Weighted Anderson clusters for a spin-½ Heisenberg strip with three sites, one triangle and two squares per cell

Each cell n ∈ ℤ has spins aₙ, bₙ and cₙ of length ½ (ħ = 1), and

H = Σₙ [aₙ·bₙ + aₙ·cₙ + aₙ·aₙ₊₁ + bₙ·cₙ + bₙ·cₙ₊₁ + cₙ·aₙ₊₂].

Bound the ground-state energy per cell, e, by sharing each coupling among its copies in a finite cluster, equally and then optimally.

Gaps come from the printed, rounded bounds.

If the translates of K add up to H, then e is at least K's lowest level. All bounds are verified and rounded outwards. On the consecutive sites b₁, c₁, a₂, b₂, c₂, a₃ (written b₁…a₃), equal shares give

K = a₂·b₂ + a₂·c₂ + a₂·a₃ + (1/2) (b₁·c₁ + b₂·c₂) + b₁·c₂ + c₁·a₃.

The sectors of K begin at −2.4084 for total spin 0 (5 multiplets), −1.818 for 1 (9), −0.661 for 2 (5) and 1.5 for 3 (1). So e ≥ −2.409.

On c₁…c₃, equal shares give

K = (1/2) (a₂·b₂ + a₃·b₃ + a₂·c₂ + a₃·c₃ + b₂·c₂ + b₃·c₃) + a₂·a₃ + b₂·c₃ + c₁·a₃.

The sectors of K begin at −2.168 for total spin ½ (14 multiplets), −1.883 for 3/2 (14), −0.552 for 5/2 (6) and 1.5 for 7/2 (1). So e ≥ −2.168.

The lowest multiplet has ⟨a₂·b₂⟩ = −0.01 and ⟨a₃·b₃⟩ = −0.19; ⟨a₂·c₂⟩ = −0.54 and ⟨a₃·c₃⟩ = −0.05; ⟨b₂·c₂⟩ = −0.10 and ⟨b₃·c₃⟩ = −0.20. To first order, moving part of a positive coupling to a copy with a higher mean raises the level, though the joint optimum need not follow this for every copy. Optimizing and rounding gives

K = 0.25 a₂·b₂ + 0.75 a₃·b₃ + a₃·c₃ + a₂·a₃ + 0.5 b₂·c₂ + 0.5 b₃·c₃ + b₂·c₃ + c₁·a₃.

The sectors of K begin at −2.0896 for total spin ½, −2.0904 for 3/2, −0.935 for 5/2 and 1.5 for 7/2. So e ≥ −2.091. This cluster's −2.087 in the table below uses the shares before rounding.

Matrix-product states of bond dimension χ give e ≤ −1.264 (χ = 2), −1.465 (χ = 4), −1.619 (χ = 8), −1.639 (χ = 16), −1.646 (χ = 32) and −1.647 (χ = 48). For 12 of the 23 clusters tried, picked by their results, the table has the lower bound with equal shares, that level's total spin, and the bound with optimized shares. A gap is the distance to −1.647 as a fraction of |e| ≈ 1.647.

cluster | spins | states | equal shares | total spin | gap | optimized | gap | time
b₁…a₃ | 6 | 64 | −2.409 | 0 | 46% | −2.384 | 45% | 0.03 s
c₁…c₃ | 7 | 128 | −2.168 | ½ | 32% | −2.087 | 27% | 0.04 s
c₁…a₄ | 8 | 256 | −2.033 | 1 | 23% | −1.924 | 17% | 0.09 s
b₁…a₄ | 9 | 512 | −1.880 | ½ | 14% | −1.771 | 7.5% | 0.1 s
a₁…a₄ | 10 | 1024 | −1.885 | 1 | 14% | −1.767 | 7.3% | 0.2 s
b₁…b₄ | 10 | 1024 | −1.901 | 0 | 15% | −1.771 | 7.5% | 0.2 s
c₁…c₄ | 10 | 1024 | −2.001 | 0 | 21% | −1.887 | 15% | 0.2 s
b₁…c₄ | 11 | 2048 | −1.862 | ½ | 13% | −1.764 | 7.1% | 0.4 s
b₁…a₅ | 12 | 4096 | −1.830 | 0 | 11% | −1.744 | 5.9% | 0.7 s
a₁…a₅ | 13 | 8192 | −1.845 | ½ | 12% | −1.723 | 4.6% | 1 s
b₁…c₅ | 14 | 16384 | −1.804 | 0 | 9.5% | −1.718 | 4.3% | 3 s
c₁…a₆ | 14 | 16384 | −1.815 | 1 | 10% | −1.713 | 4.0% | 5 s

So −1.713 ≤ e ≤ −1.647. The lower bound comes from the row c₁…a₆, whose shares are listed below. Optimized, b₁…a₄ already beats the −1.804 of 14 spins with equal shares.

On c₁…a₆, the rounded shares below, listed from left to right, prove e ≥ −1.713. At the optimum, some state of the lowest level gives all copies of a term one mean. The means are uncertified.

term | copies' means at equal shares | new shares | common mean at the optimum | trial state
aₙ·bₙ | −0.21, −0.25, −0.10, −0.33 | 0.14, 0.35, 0.27, 0.24 | −0.288 | −0.264
aₙ·cₙ | −0.45, −0.18, −0.24, −0.07 | 0.05, 0.41, 0.32, 0.22 | −0.226 | −0.239
aₙ·aₙ₊₁ | −0.36, −0.29, −0.30, −0.43 | 0.11, 0.28, 0.39, 0.22 | −0.332 | −0.325
bₙ·cₙ | 0.05, −0.03, −0.10, −0.17 | 0.25, 0.36, 0.27, 0.12 | −0.013 | −0.011
bₙ·cₙ₊₁ | −0.65, −0.53, −0.66 | 0.55, 0.4, 0.05 | −0.571 | −0.578
cₙ·aₙ₊₂ | −0.41, −0.43, −0.18, −0.32 | 0.12, 0.16, 0.52, 0.2 | −0.282 | −0.232

Periodic rings have the uncertified energies per cell −1.3590 for 3 cells (above [−1.713, −1.647]), −1.7240 for 4 (below) and −1.5463 for 5 (above).

With coupling J on cₙ·aₙ₊₂, the cluster c₁…c₃ has these rounded best shares. The upper bounds use χ ≤ 16.

J | equal-share bound | shares of aₙ·bₙ | aₙ·cₙ | bₙ·cₙ | e ≥ | e ≤
0.25 | −1.886 | 0.4, 0.6 | 0.2, 0.8 | 0.5, 0.5 | −1.864 | −1.523
0.5 | −1.944 | 0.3, 0.7 | 0.1, 0.9 | 0.5, 0.5 | −1.908 | −1.551
1.5 | −2.472 | 0.25, 0.75 | 0, 1 | 0.5, 0.5 | −2.361 | −1.778
2 | −2.807 | 0.25, 0.75 | 0, 1 | 0.25, 0.75 | −2.686 | −1.977